Conditions for an energy difference from 2-RDM bounds: 7 electrons in 8 orbitals of Be₃⁻ as a flat ring with equal angles and spacing 2.15 Å

Be₃⁻, as a flat ring with equal angles and spacing 2.15 Å. It lies in the xz plane. We keep 7 electrons in 8 localized ROHF/6-31G* orbitals of the quartet, and freeze the other 6. Filled in the mean field: 1 = σ(Be1–Be2–Be3), 2 = σ′(Be1–Be2–Be3). Half filled: 3 = π(Be2–Be3), 4 = πy(Be1–Be2–Be3), 5 = sp(Be1). Empty: 6 = σ(Be2–Be3), 7 = σ*(Be1–Be2), 8 = σ*(Be1–Be3).

H = Σ h_pq E_pq + ½ Σ (pq|rs)(E_pq E_rs − δ_qr E_ps), where E_pq = a_p†a_q + b_p†b_q, and a and b annihilate up and down electrons. Our bounds are for this finite model, defined by these rounded integrals, with h_pq = h_qp, (pq|rs) = (qp|rs) = (rs|pq) and all others zero. Repulsion integrals under 15 were replaced by their mean field. All energies are in millihartree.
h11 = −1898, h22 = −1428, h33 = −1445, h44 = −1462, h55 = −1323, h66 = −1395, h77 = −1298, h88 = −1298, h13 = 117, h15 = 69, h16 = −114, h17 = −8, h18 = −8, h27 = 110, h28 = −110, h35 = 38, h36 = −63, h37 = 73, h38 = 73, h56 = 50, h57 = −36, h58 = −36, h67 = −26, h68 = −26, h78 = 30
(11|11) = 375, (11|22) = 265, (11|33) = 282, (11|44) = 289, (11|55) = 235, (11|66) = 286, (11|77) = 329, (11|88) = 329, (22|22) = 253, (22|33) = 237, (22|44) = 231, (22|55) = 194, (22|66) = 257, (22|77) = 262, (22|88) = 262, (33|33) = 285, (33|44) = 237, (33|55) = 176, (33|66) = 259, (33|77) = 271, (33|88) = 271, (44|44) = 261, (44|55) = 215, (44|66) = 239, (44|77) = 263, (44|88) = 263, (55|55) = 374, (55|66) = 190, (55|77) = 230, (55|88) = 230, (66|66) = 288, (66|77) = 270, (66|88) = 270, (77|77) = 353, (77|88) = 277, (88|88) = 353
(12|12) = 46, (13|13) = 49, (14|14) = 45, (15|15) = 19, (16|16) = 34, (17|17) = 39, (18|18) = 39, (23|23) = 29, (24|24) = 16, (26|26) = 62, (27|27) = 27, (28|28) = 27, (36|36) = 19, (37|37) = 45, (38|38) = 45, (56|56) = 20, (67|67) = 15, (68|68) = 15, (78|78) = 26
(11|13) = −49, (11|15) = −42, (11|16) = 35, (11|27) = −33, (11|28) = 33, (11|36) = 20, (11|37) = −21, (11|38) = −21, (11|56) = −22, (11|57) = 16, (11|58) = 16, (11|78) = 16, (22|27) = −15, (22|28) = 15, (33|15) = −27, (33|16) = 26, (33|36) = 17, (33|56) = −23, (44|13) = −24, (44|15) = −19, (44|16) = 17, (44|27) = −19, (44|28) = 19, (55|13) = −46, (55|15) = 20, (55|17) = 19, (55|18) = 19, (55|27) = −18, (55|28) = 18, (55|37) = −30, (55|38) = −30, (55|56) = 45, (55|78) = 39, (66|15) = −26, (66|16) = 17, (66|17) = −18, (66|18) = −18, (66|56) = −25, (77|12) = 35, (77|13) = −38, (77|15) = −26, (77|18) = 18, (77|23) = 16, (77|26) = −34, (77|27) = −34, (77|38) = −44, (77|57) = 18, (88|12) = −35, (88|13) = −38, (88|15) = −26, (88|17) = 18, (88|23) = −16, (88|26) = 34, (88|28) = 34, (88|37) = −44, (88|58) = 18
(12|17) = −19, (12|18) = 19, (12|26) = −44, (12|37) = 29, (12|38) = −29, (13|27) = 22, (13|28) = −22, (13|37) = 23, (13|38) = 23, (13|78) = −23, (15|16) = −16, (15|56) = 15, (16|36) = 16, (17|37) = −20, (17|78) = 17, (18|38) = −20, (18|78) = 17, (23|26) = −21, (23|37) = 20, (23|38) = −20, (26|37) = −29, (26|38) = 29, (37|78) = −19, (38|78) = −19

Let Δ be the energy of the lowest triplet with 6 electrons less that of the lowest quartet with 7, which is an ionization energy within these orbitals. The difference of two lower bounds only estimates Δ. A rigorous window takes each lower bound against the other state's upper bound, so its width is the sum of the two gaps. Which conditions narrow it? The variational 2-RDM (two-electron reduced density matrix) lower bound, or bootstrap, is a semidefinite program. Its unknowns are the one- and two-body moments (expectation values), and it minimizes ⟨H⟩ under conditions that the true state meets. The moments that it finds, the minimizer, need not be those of any state. They can be taken real, and averaged over spin rotations and the changes of orbitals' signs that leave H unchanged. For an open shell, averaging over rotations makes the program smaller but the bound weaker. We start with the sum rules ⟨N⟩ = 7, ⟨E_pq N⟩ = 7⟨E_pq⟩ and ⟨S²⟩ = 15/4 for the quartet, or ⟨N⟩ = 6, ⟨E_pq N⟩ = 6⟨E_pq⟩ and ⟨S²⟩ = 2 for the triplet, and with ⟨O†O⟩ ≥ 0 for every O that removes two electrons (the P condition), adds two (Q) or moves one (G). At each step we try further conditions, going on to larger ones, up to a limit, if none gains much. We shortlist them by their results, and from that list keep for both states the cheapest that narrows the window at least two thirds as much as the best. Where a cost differs between the states we give the larger.

For orbital 1, say, α1 = a1†a1, β1 = b1†b1, α1′ = 1 − α1, n1 = E11, q1 = n1 − 1, S1 is its spin, and z1 and s1 project on zero and single occupation. Numbers are computed in floating point unless they are called proved. Proved bounds are rounded outwards. Unproved energies and gains can be off by 1 in their last digit, as we round them so that they add up. Working uses the printed numbers, an expectation value given without working uses the unrounded moments, and a 0 may be a small number rounded.

The upper bounds come from trial states. Their main configurations are given as the number of electrons in each orbital, with their weights rounded down.
With 7 electrons, the lowest quartet eigenvector is at −5927.044, with 21111100 46.1%, 21211000 17.8%, 21112000 16.8%, 21012100 4.8%, 21210100 2.9%, 11211100 2.2%.
With 6 electrons, the lowest triplet eigenvector is at −5921.342, with 21111000 66.0%, 21210000 14.1%, 21012000 6.5%, 21011100 3.4%, 11111100 2.1%, 11211000 1.5%.
They put Δ at 5.702.

Step 1. P, Q and G leave gaps of 50.451 and 41.507. So the difference of the two lower bounds has an error of +8.944, and the window on Δ has width 91.958.

We look at the quartet. We show a few of the moments, rounded, in units of 10⁻³. We mostly pick ones that differ a lot from the trial state's, or that a test below depends on.
moment | meaning | trial state | minimizer
q2 | excess electrons in σ′(Be1–Be2–Be3) | 0 | 405
s2 | σ′(Be1–Be2–Be3) singly occupied | 980 | 450
z1 | σ(Be1–Be2–Be3) empty | 3 | 41
q2n6 | excess electrons in σ′(Be1–Be2–Be3) times electrons in σ(Be2–Be3) | −3 | −158
S1·S4 | spin correlation of σ(Be1–Be2–Be3) and πy(Be1–Be2–Be3) | 18 | 28
E62² | a pair from σ′(Be1–Be2–Be3) to σ(Be2–Be3) | −1 | −348
E62E73 | electrons from σ′(Be1–Be2–Be3) to σ(Be2–Be3) and from π(Be2–Be3) to σ*(Be1–Be2) | 12 | 103
Against the trial state, the minimizer changes the terms of H that move no electrons by +12.27. Among the others, it saves most on moving a pair from σ′(Be1–Be2–Be3) to σ(Be2–Be3) (−21.50).

To find the numbered tests, we scan thousands of simple inequalities at the minimizer, and pick a few that it breaks, favouring short ones with a large estimated gain.

Erdahl's T1 condition is ⟨O†O + OO†⟩ ≥ 0 for any sum O of products of three annihilators. The three-body terms cancel.
(1) This tests the spins and occupations of σ′(Be1–Be2–Be3), πy(Be1–Be2–Be3) and σ(Be2–Be3) with the T1 operators u = a2b4a6 and v = b2a4a6, writing (u,v) for ⟨u†v + vu†⟩.
(u,u) = ⟨α2β4α6 + α2′β4′α6′⟩ = ⟨1 − α2 − β4 − α6 + α2β4 + α2α6 + β4α6⟩ = 1000 − 702 − 450 − 239 + 251 + 101 + 84 = 45
(v,v) = ⟨β2α4α6 + β2′α4′α6′⟩ = ⟨1 − β2 − α4 − α6 + β2α4 + β2α6 + α4α6⟩ = 1000 − 702 − 450 − 239 + 251 + 59 + 159 = 78
(u,v) = ⟨−a2†b4†b2a4⟩ = 97
For O = u − v, (O,O) = 45 + 78 − 2(97) = −71, which is impossible. The trial state gives 15.3. Mixing in 71/86.3 ≈ 82% of the trial state would repair it, so alone it can close at most that much of the gap.

(2) The spin of πy(Be1–Be2–Be3) can couple to σ(Be1–Be2–Be3) only while that holds one electron, and S1·S4 is −¾ in a singlet and ¼ in a triplet. So S1·S4 ≤ ¼ s1.
⟨¼ s1 − S1·S4⟩ = ¼(38) − 28 = −18.5, which is impossible. The trial state gives 3.7.

We look at the triplet.
moment | meaning | trial state | minimizer
q2 | excess electrons in σ′(Be1–Be2–Be3) | −22 | 374
q4 | excess electrons in πy(Be1–Be2–Be3) | 0 | −572
s4 | πy(Be1–Be2–Be3) singly occupied | 1000 | 370
q2n6 | excess electrons in σ′(Be1–Be2–Be3) times electrons in σ(Be2–Be3) | −13 | −177
E62² | a pair from σ′(Be1–Be2–Be3) to σ(Be2–Be3) | −3 | −330
Against the trial state, the minimizer changes the terms of H that move no electrons by +33.94. Among the others, it saves most on moving a pair from σ′(Be1–Be2–Be3) to σ(Be2–Be3) (−20.27), then a pair from σ(Be1–Be2–Be3) to πy(Be1–Be2–Be3) (−10.25).

(3) X = α2 + β2 + α6 − 1 takes integer values, so X(X − 1) ≥ 0.
⟨½X(X − 1)⟩ = ⟨1 − α2 − β2 − α6 + α2β2 + α2α6 + β2α6⟩ = 1000 − 687 − 687 − 138 + 438 + 26 + 24 = −24, which is impossible. The trial state gives 20.9. So alone it can close at most 24/44.9 ≈ 53% of the gap.

T2 is like T1, but for products of a creator followed by two annihilators. Braces limit O to some orbitals. Three sets in braces give the orbitals for each of O's three factors. Doublet or quartet limits O to that spin. We can ask that a few orbitals have a positive reduced density matrix, with only the electron numbers and spins that the other orbitals can complete. Its higher moments are new unknowns, shared with any other condition on those orbitals.
A condition's cost is its number of Lagrange multipliers: one for an equation or inequality, and r(r + 1)/2 for each spin block with r rows, which makes 6304 for P, Q and G. Its gain is the rise in the bound when we add it and solve again.
To search for good orbitals for a type of condition, we estimate the gains of many choices for one state, solve with up to three of the most promising, and list the best for that state. Other candidates may just take the orbitals of a numbered test. In all we solve with 15 conditions, and list 10.
condition | cost | quartet's gain | triplet's gain | error | width
(1) alone | 1 | 1.151 | 0.000 | +7.793 | 90.807
(3) alone | 1 | 0.016 | 0.187 | +9.115 | 91.755
density matrix of {1,4} | 15 | 1.392 | 0.209 | +7.761 | 90.357
T1 on {2,4,6} | 37 | 1.502 | 0.451 | +7.893 | 90.005
(2) for every choice of orbitals | 56 | 3.178 | 0.278 | +6.044 | 88.502
T2 on {1,2}†{4}{1,2,3,5} | 172 | 2.718 | 0.169 | +6.395 | 89.071
quartet T2 on {7,8}†{1,3,7,8}{2,3,7,8} | 210 | 0.456 | 0.390 | +8.878 | 91.112
T1 on {1,3,5}{1,3,6}{1,4,5,6} | 650 | 5.013 | 2.552 | +6.483 | 84.393
doublet T2 on {1,3,5,6}†{2}{1,3,5,6,7} | 820 | 4.860 | 3.938 | +8.022 | 83.160
density matrix of {1,2,3,5} | 879 | 12.806 | 10.736 | +6.874 | 68.416
We keep the density matrix of {1,2,3,5}, and the gaps become 37.645 and 30.771.

Step 2. The quartet has the larger gap.
moment | meaning | trial state | minimizer
q2 | excess electrons in σ′(Be1–Be2–Be3) | 0 | 310
s2 | σ′(Be1–Be2–Be3) singly occupied | 980 | 577
z1 | σ(Be1–Be2–Be3) empty | 3 | 35
S2·S4 | spin correlation of σ′(Be1–Be2–Be3) and πy(Be1–Be2–Be3) | 242 | 170
E62² | a pair from σ′(Be1–Be2–Be3) to σ(Be2–Be3) | −1 | −281

The negative eigenvalues of the whole T1 matrix, over spin orbitals, add up to −1245 in those units, with most weight on products of the orbitals 246 (8%), 226 (6%), 345 (5%) and 256 (4%). Those of T2 add up to −4429, led by 6†46 (3%), 4†26 (2%), 6†26 (2%) and 6†56 (2%).

(4) The spin of πy(Be1–Be2–Be3) can couple to σ′(Be1–Be2–Be3) only while that holds one electron. So S2·S4 ≤ ¼ s2.
⟨¼ s2 − S2·S4⟩ = ¼(577) − 170 = −25.75, which is impossible. The trial state gives 3.4.

(5) W = S1·S5 − 3 S1·S4 vanishes unless σ(Be1–Be2–Be3) has an unpaired electron. If only orbital 5 has one too, W ≥ −¾, and if only 4 has, W ≥ −¾. If both have, W is −½ in the quartet and ½ ± ½√13 in the doublets. So, rounding down, W ≥ −(11/8) s1.
⟨(11/8) s1 + S1·S5 − 3 S1·S4⟩ = (11/8)(68) + (−19) − 3(33) = −24.5, which is impossible. The trial state gives 51. So alone it can close at most 24.5/75.5 ≈ 32% of the gap.

T2′ extends T2 by letting each of its two squares add its own single annihilators, on any of the same orbitals, to O.
We solve with 27 conditions, and list 11. From a long list like this one we also drop some at random, but never the best of all for that state.
condition | cost | quartet's gain | triplet's gain | error | width
(5) alone | 1 | 0.218 | 0.000 | +6.656 | 68.198
(4) alone | 1 | 0.858 | 0.000 | +6.016 | 67.558
density matrix of {2,4} | 15 | 0.858 | 0.000 | +6.016 | 67.558
density matrix of {1,4,5} | 104 | 1.171 | 0.545 | +6.248 | 66.700
T2 on {1,3,5,6}†{3,5,6}{3,5,6} | 744 | 0.831 | 1.084 | +7.127 | 66.501
density matrix of {1,4,5,6} | 879 | 4.515 | 2.860 | +5.219 | 61.041
density matrices of {1,4,5,6} and {2,4,5,6} | 1758 | 6.579 | 3.425 | +3.720 | 58.412
T2 on {1,7,8}†{1,7,8}{1,2,3,7} | 2208 | 1.616 | 0.930 | +6.188 | 65.870
T1 on {1,2,5,6,7,8} | 2695 | 3.459 | 0.982 | +4.397 | 63.975
doublet T2 on {1,2,3,4,5,6}†{4}{1,2,3,4,5,6,8} | 3081 | 3.655 | 0.282 | +3.501 | 64.479
T2′ on {2,3,4,5,6}†{4,6}{2,3,4,5,6} | 4725 | 2.753 | 0.290 | +4.411 | 65.373
We keep the density matrix of {1,4,5,6}, and the gaps become 33.130 and 27.911.

Step 3. The quartet has the larger gap.
moment | meaning | trial state | minimizer
q2 | excess electrons in σ′(Be1–Be2–Be3) | 0 | 271
s2 | σ′(Be1–Be2–Be3) singly occupied | 980 | 639
q3q4 | excess electrons in π(Be2–Be3) times excess electrons in πy(Be1–Be2–Be3) | 0 | −40
E62² | a pair from σ′(Be1–Be2–Be3) to σ(Be2–Be3) | −1 | −190
E53q4 | an electron from π(Be2–Be3) to sp(Be1), times excess electrons in πy(Be1–Be2–Be3) | 0 | −88

(6) This tests the amplitude for moving an electron from π(Be2–Be3) to sp(Be1) with the T1 operators u = a3a4b4 and v = a4b4a5.
(u,u) = ⟨α3α4β4 + α3′α4′β4′⟩ = ⟨1 − α3 − α4 − β4 + α3α4 + α3β4 + α4β4⟩ = 1000 − 566 − 511 − 511 + 328 + 230 + 43 = 13
(v,v) = ⟨α4β4α5 + α4′β4′α5′⟩ = ⟨1 − α4 − β4 − α5 + α4β4 + α4α5 + β4α5⟩ = 1000 − 511 − 511 − 554 + 43 + 316 + 242 = 25
(u,v) = ⟨−a5†a3 + a5†a3α4 + a5†a3β4⟩ = −(−178) + (−105) + (−118) = −45
For O = u + v, (O,O) = 13 + 25 + 2(−45) = −52, which is impossible. The trial state gives 0.

(7) This tests the spins and occupations of σ′(Be1–Be2–Be3), πy(Be1–Be2–Be3) and σ(Be2–Be3) with the T2 operators u = a4†a2a6 and v = b4†b2a6.
(u,u) = ⟨α2α4′α6 + α2′α4α6′⟩ = ⟨α4 − α2α4 + α2α6 − α4α6⟩ = 511 − 388 + 130 − 149 = 104
(v,v) = ⟨β2β4′α6 + β2′β4α6′⟩ = ⟨β4 − β2β4 + β2α6 − β4α6⟩ = 511 − 388 + 73 − 97 = 99
(u,v) = ⟨a2†b4†b2a4⟩ = −120
For O = u + v, (O,O) = 104 + 99 + 2(−120) = −37, which is impossible. The trial state gives 15.3.

We solve with 13 conditions, and list 9.
condition | cost | quartet's gain | triplet's gain | error | width
(6) with any coefficients | 3 | 0.262 | 0.000 | +4.957 | 60.779
(6) for every choice of orbitals | 168 | 0.245 | 0.000 | +4.974 | 60.796
(7) for every choice of orbitals | 336 | 0.322 | 0.000 | +4.897 | 60.719
T2 on {2,4,6} | 423 | 0.470 | 0.000 | +4.749 | 60.571
density matrix of {2,3,4,5} | 879 | 2.261 | 1.152 | +4.110 | 57.628
T1 on {1,2,3,5,6,8} | 2695 | 3.394 | 1.552 | +3.377 | 56.095
T2 on {1,7,8}†{2,3,7,8}{1,2,3,7,8} | 3093 | 1.643 | 0.925 | +4.501 | 58.473
quartet T2 on {1,3,5,6,7,8}†{1,3,5,7,8}{2,3,5,7,8} | 4095 | 2.175 | 1.720 | +4.764 | 57.146
doublet T2 on {1,2,3,4,5}†{4,6}{1,2,3,4,5} | 4560 | 1.341 | 0.000 | +3.878 | 59.700
We keep the density matrix of {2,3,4,5}, and the gaps become 30.869 and 26.759.

In one more step we find no promising test that differs much from the earlier ones. We solve with 10 conditions, but the one that we would keep narrows the window by only 14%. We stop without it.

For comparison, P, Q and G would leave 28.925 and 27.682 with all of T1 at a cost of 15792, or 15.250 and 9.445 with all of T2′ at a cost of 164856.

For the member of the multiplet with Sz = S, which S₊ annihilates, instead of the average over rotations, P, Q and G alone would cost 18200 and leave an energy gap of 14.855 for the quartet and 18.833 for the triplet.

For the conditions that we kept, the Lagrange multipliers write H as a constant plus terms with nonnegative expectation values (a sum-of-squares certificate, too long to print). Rounding them and the trial states, checking in exact arithmetic and rounding the result outwards proves −5957.914 ≤ E(quartet) ≤ −5927.044 and −5948.101 ≤ E(triplet) ≤ −5921.341.
So −21.057 ≤ Δ ≤ 36.573.